Lehmann's bounds on two ¹Σ⁺ levels of two electrons on charges 3/2, 1/2 and 1/2 (line, R = 1.5 bohr)

Two electrons move in the continuum around fixed point charges: X(1), X(2) and X(3) lie on a line in that order, with spacing R, where R = 1.5. In atomic units Ĥ = h₁ + h₂ + 1/r₁₂, with h = −∇²/2 − (3/2)/r_X(1) − (1/2)/r_X(2) − (1/2)/r_X(3). Energies omit the Coulomb energy among the centres, (1/4)/1.5 + (3/4)/1.5 + (3/4)/3 ≈ 0.917. The point group is C∞v, of whose rotations about the z axis only multiples of 45° are used to sort the states. In the sector ¹Σ⁺ (totally symmetric), the levels are E₀ ≤ E₁ ≤ …, with each multiplet counted once. Enclose the lowest few together.

Energy bounds are rounded outwards (lower ones and ρ down, upper ones up), and certified gaps are rounded up. The height above E₀ and its percentage come from the printed bounds.

The states of h below −0.152 are counted by the eigenvalues above 1 of its Birman–Schwinger kernel. Expanding that in 1518 Sturmians, with a bound on the rest, shows that eigenvalue number 31 is at most 0.957, so there are only 30: 10×σ + 6×π + 3×δ + φ. Gaussian orbitals |i⟩ approximate those, and 5×σ + 3×π + δ more allow for correlation. Bounds on their residuals prove h ≥ Σ eᵢ|i⟩⟨i| − 0.152(1 − P), where P projects on all 43. These are the main ones used below, with their radius about the centre of charge, their mean inverse distance from each kind of centre (which shows where they sit) and their e:

orbital | √⟨r²⟩ | ⟨1/r_X(1)⟩ | ⟨1/r_X(2)⟩ | ⟨1/r_X(3)⟩ | e
1σ | 1.33 | 1.48 | 0.74 | 0.37 | −1.6424
2σ | 2.17 | 0.56 | 0.76 | 0.72 | −0.8806
3σ | 3.71 | 0.43 | 0.35 | 0.25 | −0.5381
4σ | 4.0 | 0.36 | 0.37 | 0.44 | −0.4111
5σ | 5.1 | 0.26 | 0.29 | 0.28 | −0.3598
6σ | 7.4 | 0.21 | 0.19 | 0.15 | −0.2678
7σ | 8.2 | 0.18 | 0.19 | 0.21 | −0.2200

Without repulsion a configuration has its bare energy, the sum of its e. A state with an electron outside P is only known to lie above −1.6424 − 0.152 = −1.7944, a ceiling on every bound from these orbitals. Bazley's projection restores part of the repulsion: by Cauchy–Schwarz, 1/r₁₂ is at least the operator that is (Q r₁₂ Q)⁻¹ on a set Q of configurations and 0 elsewhere, so that replacement lowers every level.

Alone in Q, a configuration is lifted by 1/⟨r₁₂⟩, which is less than its true ⟨1/r₁₂⟩, while the others stay at their bare energies. The lowest few are:

sector | configuration | bare | ⟨r₁₂⟩ | bare + 1/⟨r₁₂⟩ | ⟨1/r₁₂⟩
¹Σ⁺ | (1σ)² | −1.6424 − 1.6424 = −3.2848 | 1.451 | −2.60 | 0.935
¹Σ⁺ | 1σ 2σ | −1.6424 − 0.8806 = −2.5230 | 2.398 | −2.11 | 0.581
¹Σ⁺ | 1σ 3σ | −1.6424 − 0.5381 = −2.1805 | 3.358 | −1.88 | 0.417
¹Σ⁺ | 1σ 4σ | −1.6424 − 0.4111 = −2.0535 | 4.045 | −1.81 | 0.354
¹Σ⁺ | 1σ 5σ | −1.6424 − 0.3598 = −2.0022 | 4.932 | −1.80 | 0.259
¹Σ⁺ | 1σ 6σ | −1.6424 − 0.2678 = −1.9102 | 6.804 | −1.76 | 0.207
¹Σ⁺ | 1σ 7σ | −1.6424 − 0.2200 = −1.8624 | 7.971 | −1.74 | 0.179

That projection supplies a ρ ≤ Eₙ. Take the lowest n Ritz functions ψ of K correlated Gaussians, with upper bounds λ and residuals r = (Ĥ − λ)ψ. If their matrix of (Ĥ − x)(Ĥ − ρ) has k negative eigenvalues, then at least k levels lie between x and ρ, so Eₙ₋ₖ > x. That is Lehmann's bound. Even with half its kinetic energy, h is certified to stay above −2.9. So with T the electrons' kinetic energy and any s > 0, Ĥ + c ≥ (T + s)/2 for c = 5.8 + s/2. Dividing the product by Ĥ + c gives a weighted bound, in which (ρ + c)μ takes the place of ‖r‖² when x is near λ, for a certified μ ≥ 2⟨r|(T + s)⁻¹|r⟩. For comparison, "one by one" estimates the gap from applying that to single functions from the top down, each taking as its ρ the better of the result for the level above and Bazley's bound on it.

¹Σ⁺ has 15·16/2 (σ⊗σ) + 9·10/2 (π⊗π) + 4·5/2 (δ⊗δ) + 1·2/2 (φ⊗φ) = 176 configurations. With Q made from the lowest orbitals:

orbitals | size of Q | E₀ ≥ | E₁ ≥ | E₂ ≥
1 | 1 | −2.5956 | −2.5230 | −2.1805
2 | 3 | −2.5895 | −2.1805 | −2.0788
4 | 4 | −2.5863 | −2.1805 | −2.0785
5 | 7 | −2.5767 | −2.0785 | −2.0535
7 | 16 | −2.5736 | −2.0736 | −1.9102
13 | 22 | −2.5721 | −2.0726 | −1.9102
18 | 47 | −2.5690 | −2.0711 | −1.8682
30 | 83 | −2.5672 | −2.0701 | −1.8676
36 | 121 | −2.5589 | −2.0607 | −1.8661
43 | 176 | −2.5222 | −2.0481 | −1.8600

Take n = 2, ρ = −1.86, s = 2 and c = 6.8. In brackets is each Ritz value's gap to its weighted lower bound, with both rounded outwards:

K | λ₀ | λ₁ | seconds
8 | −2.466 (0.690) | −2.005 (0.812) | 0.2
16 | −2.484 (0.109) | −2.024 (0.489) | 0.4
32 | −2.489 (0.022) | −2.032 (0.109) | 0.9
64 | −2.4902 (0.0033) | −2.034 (0.015) | 2.2
128 | −2.49035 (0.00029) | −2.0342 (0.0016) | 7.4
256 | −2.490363 (0.000030) | −2.03422 (0.00018) | 29

At K = 256, the certified gaps compare with the estimates from the matrix's diagonal alone:

level | ‖r‖²/(ρ − λ) | unweighted gap | μ(ρ + c)/(ρ − λ) | weighted gap | one by one
E₀ | 0.0425/0.630363 ≈ 0.067 | 0.069 | 3.70×10⁻⁶·4.94/0.630363 ≈ 2.9×10⁻⁵ | 0.000030 | 3.9×10⁻⁵
E₁ | 0.0388/0.17422 ≈ 0.22 | 0.23 | 6.00×10⁻⁶·4.94/0.17422 ≈ 0.00017 | 0.00018 | 0.00017

level | leading configurations (uncertified) | best enclosure | height above E₀
E₀ | (1σ)² 87%, 1σ 2σ 6% | [−2.490393, −2.490363] | —
E₁ | 1σ 2σ 74%, 1σ 4σ 13% | [−2.03440, −2.03422] | [0.455963, 0.456173] (±0.023%)